Ground state of 20 particles with the Riesz repulsion 1/r² in a hard-walled disc

20 identical classical particles are confined to the disc ρ ≤ 1 in 2 dimensions. Each of the 190 pairs adds v = 1/r², with r the straight-line distance. Enclose the lowest energy E₀ over all configurations.

Bounds, including the cost of any other n, are rounded outwards (lower ones down, upper ones up) after allowing for numerical error, which can move even a round value. Gaps come from the printed bounds.

The tangent in r² at r = 1.45 gives v ≥ 0.95124 − 0.22622r² (rounded outwards). All points lie in a ball of squared radius 1, so Σ_pairs r² ≤ 400, and E₀ ≥ 90. A regular 20-gon at ρ = 1 has the distances 0.313, 0.618, 0.908, 1.176, 1.414, 1.618, 1.782, 1.902, 1.975, 2. Unrounded, they give v = 10.22, 2.618, 1.213, 0.7236, 0.5000, 0.3820, 0.3149, 0.2764, 0.2563, 0.2500, so E₀ ≤ 332.6.

The best of 600 numerical descents (5 mirror lines), with its particles grouped by ρ, and with distances and energies from the unrounded positions:
particles | ρ | azimuths φ (°) | nearest r | Σv within
5 | 0.453 | 12 84 156 228 300 | 0.533 | 24.33935
15 | 1 | 0 24 48 72 96 120 144 168 192 216 240 264 288 312 336 | 0.414 | 140.00955
Pairs between rows add 94.37020. The total, verified and rounded up, gives E₀ ≤ 258.720.

Let K(x, x′) = Σ_m K_m(ρ, ρ′) cos m(φ − φ′). If each K_m is a positive semidefinite form in a few functions of ρ, then Σ_ij K, with i = j included, is a sum of squares. Subtracting it and sharing the one-body terms among the pairs gives E₀ ≥ 190 min [v − 2K(x, x′) + W(x) + W(x′)] with W = −K(x, x)/19. With functions adapted to the trial configuration above, a semidefinite program picks K at sampled positions, and the minimum is then bounded rigorously on small cells that cover all positions. Its dual, the relaxed optimum, is a pair distribution that no configuration need have. The table gives its (uncertified) particle count and mean ρ in zones cut midway between the rows above. Gaps are relative to 20a|v′(a)| = 233, with a = 0.414 the median nearest distance.
functions for m = 0, 1, … | relaxed optimum | lower bound | gap | seconds
3 2 1 1 1 | 1.65 at 0.3, 18.35 at 1 | 189.0 | 30% | 5.9
4 3 2 2 1 1 1 | 3.03 at 0.37, 16.97 at 1 | 227.2 | 14% | 7.1
5 4 3 3 3 2 2 1 1 1 1 | 4.73 at 0.45, 15.27 at 1 | 255.28 | 1.5% | 8.9
7 6 5 5 4 4 4 3 3 2 2 1 1 1 1 1 | 5 at 0.45, 15 at 1 | 258.615 | 0.045% | 11
10 8 7 7 7 6 6 5 5 4 4 4 3 3 2 2 2 2 1 1 1 1 | 5 at 0.45, 15 at 1 | 258.621 | 0.042% | 12

A harmonic costs nothing on a thin ring where its own sum vanishes. On the trial's largest row, the unrounded angles give Σ_ij cos m(φ − φ′) = 0, 0, 0, 0, 0.01, 0, 0, 0, 0, 0.02, 0, 0, 0, 0 for m = 1 to 14. Most of the best kernel's gap of 0.099 is lost in passing from sampled positions to whole cells.

The number n of particles with ρ < 0.71875 is 5 in the trial and 5 in the best kernel's relaxed optimum. Once n is fixed, pairs with two, one or no particles there can have separate minima. For n = 5 a new kernel gives 10 × 1.2178498 + 75 × 1.3619755 + 105 × 1.3743462 ≥ 258.633. One more kernel is made for n = 0 to 4 together and one for n = 6 to 20 together (32 s in all), and each n takes the best bound from any kernel, the earlier ones included:
n | E, at least
0 to 2 | 269.605
3 | 266.151
4 | 261.664
5 | 258.633
6 | 260.287
7 | 262.707
8 to 20 | 264.576
Every ground state thus has n = 5, and any other n costs at least 1.5 more. In all, 258.633 ≤ E₀ ≤ 258.720, a gap of 0.037% against the tangent's 72%.